O(4) quantum rotors on the lattice of corner-sharing octahedra

Each site of the infinite lattice of corner-sharing octahedra (the anion sites of a cubic perovskite) has a unit vector n with 4 components, whose squared angular momentum L² has levels l(l + 2). A site has 8 neighbours.
H = ½ Σ L_i² − ½ Σ_⟨ij⟩ n_i·n_j.
Bound the ground-state energy per site, e.

Bounds are rounded outwards (lower ones down, upper ones up). Gaps come from the printed bounds.

Write the coupling as −2n·γn, where the matrix γ has 1/8 on bonds. Then −1 ≤ γ ≤ 1, and dropping L² gives e ≥ −2. Next give each bond the share |γ_ij| of its ends' kinetic energy. Its ground state is rotation invariant, and there it is |γ_ij| times the pendulum L² − 4 cos θ, with cos θ = n_i·n_j, which is tridiagonal on the zonal harmonics C_l, since cos θ C_l = ((l + 2)C_(l+1) + l C_(l−1))/(2l + 2). Its off-diagonal entries are negative, so putting any positive numbers in place of the C_l bounds it by the least ratio of a row's value to its C_l. Successive ratios C_l/C_(l−1) = 0.275, 0.152, 0.111, 1, 1, … give at least −1.1. The shares add up to ½ per site, so e ≥ −0.550.

Completing a square gives L_i² ≥ div F_i − F_i² for any tangent field F_i. For a matrix B = b(γ), let F_i be the part of (Bn)_i tangent to the sphere, and s = n_i·(Bn)_i. Then L_i² ≥ 3(B_ii − s) + s² − (Bn)_i², and s² − 3s ≥ −9/4. What is left of H is a quadratic form in unit vectors, which its extreme eigenvalue bounds, so
e ≥ (3/2) tr b − 9/8 − ½ max(b² + 4γ),
with the trace taken per site and the maximum over −1 ≤ γ ≤ 1. Closed walks give tr γ² = 8/8² = 1/8, tr γ³ = 16/8³ = 1/32, tr γ⁴ = 168/8⁴, tr γ⁵ = 720/8⁵ and tr γ⁶ = 5408/8⁶, while tr γ = 0.
b = 2 − γ has tr b = 2 and b² + 4γ = 4 + γ² ≤ 5, so e ≥ −0.625.
b = 2.04 − 1.06γ − 0.55γ² has tr b = 1.97125 and b² + 4γ = 4.1616 − 0.3248γ − 1.1204γ² + 1.166γ³ + 0.3025γ⁴ ≤ 4.185, so e ≥ −0.261.
b = 2.029 − 0.998γ − 0.433γ² − 0.255γ³ has tr b ≈ 1.96691 and b² + 4γ = 4.116841 − 0.049884γ − 0.76111γ² − 0.170522γ³ + 0.696469γ⁴ + 0.22083γ⁵ + 0.065025γ⁶ ≤ 4.1177, so e ≥ −0.234.
The spherical model's b = √(4 − 4γ) has tr b ≥ 1.9575 by Gauss quadrature, so e ≥ −0.189, which is the spin-wave energy less 9/8.

From above, independent rotors with |ψ|² = exp(κ cos θ) have ⟨cos θ⟩ = m(κ) = I₂(κ)/I₁(κ) and energy (3/8)κm − 2m². At κ = 2, m = 0.4331 and e ≤ −0.050. Let h = 4γn. The Jastrow state |ψ|² = exp(½β Σ n·h) has, by parts, the energy ((3/8)β − ½)⟨n·h⟩. Take β = 0.55. Given the neighbours, n·h has the mean |h|m(β|h|). As m(x)/x falls, |h| ≤ 4, and ⟨h²⟩ ≥ 2 by Griffiths' inequality, ⟨n·h⟩ ≥ ½m(2.2) ≥ 0.2322, and e ≤ −0.068. Let |ψ|² be the distribution of the directions of Gaussian vectors, each component with covariance R = (4 + 0.12 − 4γ)^(−1/2). Their correlation ρ ≥ 0.100 across bonds gives ⟨n_i·n_j⟩ = (9π/32)ρ ₂F₁(½, ½; 3; ρ²) ≥ 0.0884. The kinetic energy is ⅛ of the Fisher information under rotations, which forgetting the lengths can't raise. So it is at most (3/2)(R_ii (R⁻¹)_ii − 1) ≤ 0.0977, and e ≤ 0.0977 − 2 × 0.0884 ≤ −0.079.

The table collects the lower bounds, by the degree of b. Gaps to −0.079 are relative to the best trial state's |e|, 0.079.
method | e ≥ | gap | seconds
single bonds | −0.550 | 596% | –
degree 1 | −0.625 | 691% | 0.005
degree 2 | −0.261 | 230% | 0.008
degree 3 | −0.234 | 196% | 0.01
degree 5 | −0.200 | 153% | 0.02
degree 8 | −0.191 | 142% | 0.06
square root | −0.189 | 139% | 0.1
So −0.189 ≤ e ≤ −0.079. Second-order perturbation theory gives −(4 × 1/4)/12 ≈ −0.083, which isn't excluded. Spin waves give −2 + 3/2 × 1.958 ≈ 0.94, above a trial state.

With the coupling scaled, and the better lower bound's gap relative to the size of the upper bound:
factor | e ≥ (bonds) | e ≥ (square root) | e ≤ | state | gap
1/8 | −0.01038 | −0.00179 | −0.00129 | Jastrow | 39%
1/4 | −0.04104 | −0.00739 | −0.00511 | Jastrow | 45%
1/2 | −0.1572 | −0.0319 | −0.0195 | Jastrow | 64%
2 | −1.668 | −0.973 | −0.748 | product | 30%
4 | −4.428 | −3.253 | −2.968 | product | 9.6%
16 | −24.19 | −21.38 | −20.95 | product | 2.1%